Weighted clusters for the spin-1/2 Heisenberg model in a field on a six-coordinated hexagonal net, J = (0.2, 1, 1), h = 0.6

Spins 1/2 sit on an infinite six-coordinated hexagonal net. Its 3D cell has six sites (A1 to A6), and A4(0,0,1) is A4 shifted by (0,0,1) cells. Each cell's 18 bonds form three symmetry classes:
class 1, J₁ = 0.2: A1–A4(0,0,1), A1–A6, A2–A4, A2–A5(0,0,1), A3–A5, A3–A6(0,0,1) (making chains)
class 2, J₂ = 1: A1–A2(0,1,0), A1–A3(1,1,0), A2–A3(1,0,0), A4–A5(1,1,0), A4–A6(1,0,0), A5–A6(0,−1,0) (making triangles)
class 3, J₃ = 1: A1–A2, A1–A3, A2–A3, A4–A5, A4–A6, A5–A6 (making triangles)
H = Σ J Sᵢ·Sⱼ − h Σ Sᶻᵢ counts each bond once, with h = 0.6 and ħ = 1. Bound the ground-state energy per site, e.

Bounds are rounded outwards (lower ones down, upper ones up). Unless stated otherwise, gaps and percentages come from the printed numbers.

Let c₁, c₂, c₃ be the means of ⟨S·S⟩ over each class and m that of ⟨Sᶻ⟩ over the sites. Then e = 0.2 c₁ + c₂ + c₃ − 0.6 m. Let each bond take the field (3/22)|J| from each end. One bond splits by its total Sᶻ, with levels −0.15, 0.05, 1/44, 17/220 in class 1; −0.75, 0.25, 5/44, 17/44 in classes 2 and 3. Term by term, e ≥ −0.15 − 2 × 0.75 = −1.6500.

Any state bounds e from above. These repeat a unit along the given cell vectors, perhaps with commuting or disjoint gates on top, so that interval arithmetic can evaluate them on the infinite lattice.
optimized unit | repeated by | e ≤
18 unentangled spins | (1,0,0) (0,1,0) (0,0,3) | −0.3264
18 spins with 54 commuting gates exp(−iθSᶻSᶻ), one a bond, in local axes | (1,0,0) (0,1,0) (0,0,3) | −0.4418
two 12-site clusters | (1,2,0) (1,0,1) (1,0,−1) | −0.4307
two 12-site clusters joined by four 4-site gates | (2,2,0) (1,0,1) (1,0,−1) | −0.4499

For Anderson's cluster bound, spread one cell's total couplings, 1.2 for c₁, 6 for c₂, 6 for c₃ and −3.6 for m, over the matching terms in a cluster, to make an operator W. Averaged over its symmetry copies, ⟨W⟩ = 6e in the ground state, so e ≥ λ/6 for its lowest eigenvalue λ. The weights can be tuned, and other terms added with weights that cancel over equivalent places, since neither changes that average. These are five of 38 clusters tried with tuned weights, each the best trade-off of bound and simplicity in its size range, except IV, picked as a weaker contrast:
I, A1 with its six neighbours: A1, A2, A3, A2(0,1,0), A3(1,1,0), A6, A4(0,0,1)
II, a class-2 bond with seven of its nine neighbours: A1, A2(0,1,0), A3(1,1,0), A3, A3(0,1,0), A2, A1(0,1,0), A6, A5(0,1,1)
III, a class-2 bond with seven of its nine neighbours and two further sites: A1, A2(0,1,0), A3(1,1,0), A3, A3(0,1,0), A2, A1(0,1,0), A6, A5(0,1,1), A1(1,1,0), A2(1,1,0)
IV, a hexagon with six of its 18 neighbours: A1, A3, A2(−1,0,0), A1(−1,0,0), A3(0,1,0), A2(0,1,0), A6, A4(−1,0,0), A5(0,1,0), A6(0,0,1), A4(−1,0,1), A5(0,1,1)
V, a class-2 bond with its nine neighbours and two further sites: A1, A2(0,1,0), A3(1,1,0), A3, A3(0,1,0), A2, A1(0,1,0), A6, A5(0,1,1), A4(0,1,0), A4(0,0,1), A1(1,1,0), A2(1,1,0)

The table has certified lower bounds on e, with the number of free weights in brackets. The gap is from a row's best bound to the best trial state's energy, relative to that energy's magnitude, 0.4499.
cluster | sites | bonds by class | equal weights | tuned weights | added pair terms | added three-site terms | gap | seconds
I | 7 | 2+3+3 | −0.6565 | −0.5459 (5) | −0.5459 (9) | −0.5457 (11) | 21% | 0.6
II | 9 | 2+3+6 | −0.6344 | −0.5444 (7) | −0.5407 (19) | −0.5399 (38) | 20% | 1
III | 11 | 2+3+9 | −0.6267 | −0.5422 (10) | −0.5373 (38) | −0.5353 (150) | 19% | 23
IV | 12 | 6+9+3 | −0.9826 | −0.9034 (2) | −0.9031 (6) | −0.9031 (14) | 101% | 4
V | 13 | 4+3+9 | −0.6430 | −0.5316 (12) | −0.5250 (60) | not run | 17% | 17
On V, tuned weights close 58% of the gap from −0.6430 and added pair terms 3.4%. The 11 sites of III beat the 12 of IV by 0.3678.

Number the sites of V from 1 to 13. Each row's terms share its weight evenly.
for | terms | equal weight | mean in a ground state of that W | tuned weight
c₁ | 1–8, 2–9 | 0.6 | −0.230 | 0.6
c₁ | 1–11, 2–10 | 0.6 | −0.230 | 0.6
c₂ | 1–2 | 2 | 0.036 | 2.208
c₂ | 1–3, 2–3 | 4 | −0.386 | 3.792
c₃ | 1–4, 2–5 | 4/3 | −0.220 | 1.98
c₃ | 1–6, 2–7 | 4/3 | −0.220 | 1.98
c₃ | 3–12, 3–13 | 4/3 | 0.000 | 0.699
c₃ | 4–6, 5–7 | 4/3 | −0.250 | 1.134
c₃ | 12–13 | 2/3 | −0.750 | 0.207
m | 1, 2 | −36/65 | −0.201 | −2.156
m | 3 | −18/65 | 0.187 | −0.575
m | 4, 5 | −36/65 | 0.204 | −0.285
m | 6, 7 | −36/65 | 0.204 | −0.285
m | 8, 9 | −36/65 | 0.475 | −0.119
m | 10, 11 | −36/65 | 0.475 | −0.119
m | 12, 13 | −36/65 | 0.000 | −0.061
Equal weights let c₃ be −0.750 on 12–13 but 0.000 on the equivalent 3–12. Tuning gives these two terms the weights 0.21 and 0.35, and both means become −0.213 in a mixture of the tuned W's lowest states. For total Sᶻ = −3/2, −1/2, 1/2, 3/2, 5/2, W's lowest levels are −3.1744, −3.1897, −3.1898, −3.1894, −3.1897, and no other sector goes below the least of them. With these rounded weights, interval Cholesky factorization proves W ≥ −3.1898, so e ≥ −0.5317. The table's −0.5316 comes from a separate certificate, with the weights tuned to seven decimals.

That optimum still tells apart operators that the lattice makes equivalent. Added terms equalize the sets (a), (b) and (c) in turn, each the best of up to four tried, using nine of the 48 further free weights.
set | added terms | mean just before its turn | weight
(a) | Sᶻ₁Sᶻ₅, Sᶻ₂Sᶻ₄ | 0.038 | 0.086
(a) | Sᶻ₁Sᶻ₁₃, Sᶻ₂Sᶻ₁₂ | 0.020 | −0.04
(a) | Sᶻ₃Sᶻ₆, Sᶻ₃Sᶻ₇ | 0.020 | 0.094
(a) | Sᶻ₈Sᶻ₁₀, Sᶻ₉Sᶻ₁₁ | −0.141 | −0.14
(b) | SˣSˣ + SʸSʸ on 1–10, 2–11 | 0.077 | 0.138
(b) | SˣSˣ + SʸSʸ on 3–8, 3–9 | 0.026 | 0.105
(b) | SˣSˣ + SʸSʸ on 4–9, 5–8 | −0.093 | −0.128
(b) | SˣSˣ + SʸSʸ on 10–12, 11–13 | −0.035 | −0.115
(c) | Sᶻ₁Sᶻ₁₀, Sᶻ₂Sᶻ₁₁ | 0.022 | 0.044
(c) | Sᶻ₃Sᶻ₈, Sᶻ₃Sᶻ₉ | 0.081 | 0.222
(c) | Sᶻ₄Sᶻ₉, Sᶻ₅Sᶻ₈ | 0.008 | −0.084
(c) | Sᶻ₁₀Sᶻ₁₂, Sᶻ₁₁Sᶻ₁₃ | −0.026 | −0.182
The 16 earlier weights are now 0.605, 0.595, 2.211, 3.789, 1.848, 1.821, 1.023, 1.01, 0.298, −2.099, −0.651, −0.246, −0.277, −0.113, −0.102, −0.112. With this rounding, W ≥ −3.1573, so e ≥ −0.5263, a gain of 0.0054. With unrounded weights, the three steps bring 33%, 32% and 35% of the gain. The table's −0.5250 comes from a separate certificate, with all 60 free weights tuned to seven decimals.

The best lower bound is the table's entry for V with added pair terms, whose certificate isn't printed. So −0.5250 ≤ e ≤ −0.4499, which is 0.1235 to 0.1986 below the unentangled state's −0.3264.
uncertified mean | optimum of cluster V | best trial state | difference × coefficient in e
c₁ | −0.1868 | −0.0410 | 0.0292
c₂ | −0.2210 | −0.1888 | 0.0322
c₃ | −0.2100 | −0.1879 | 0.0221
m | 0.0943 | 0.1085 | −0.0085
The last column adds up to 0.0750, which differs from cluster V's gap of 0.0751 owing to rounding.

Retuning cluster III, without added terms, at other values of h gives these bounds, beside its uncertified means:
h | e ≥ | c₁ | c₂ | c₃ | m
0 | −0.5139 | −0.33 | −0.23 | −0.22 | 0.00
0.2 | −0.5170 | −0.33 | −0.23 | −0.22 | 0.03
0.4 | −0.5262 | −0.32 | −0.22 | −0.21 | 0.06
0.8 | −0.5632 | −0.28 | −0.21 | −0.21 | 0.11
1 | −0.5880 | −0.26 | −0.20 | −0.20 | 0.13
1.4 | −0.6488 | −0.21 | −0.19 | −0.19 | 0.16
Used as a trial state at another h, the original ground state has energy e + (−m)(h − 0.6), which can't be below that row's bound. Since e ≤ −0.4499, h = 1.4 gives m ≤ (−0.6488 + 0.4499)/(−0.8) ≤ 0.249 and h = 0 gives m ≥ (−0.5139 + 0.4499)/0.6 ≥ −0.107.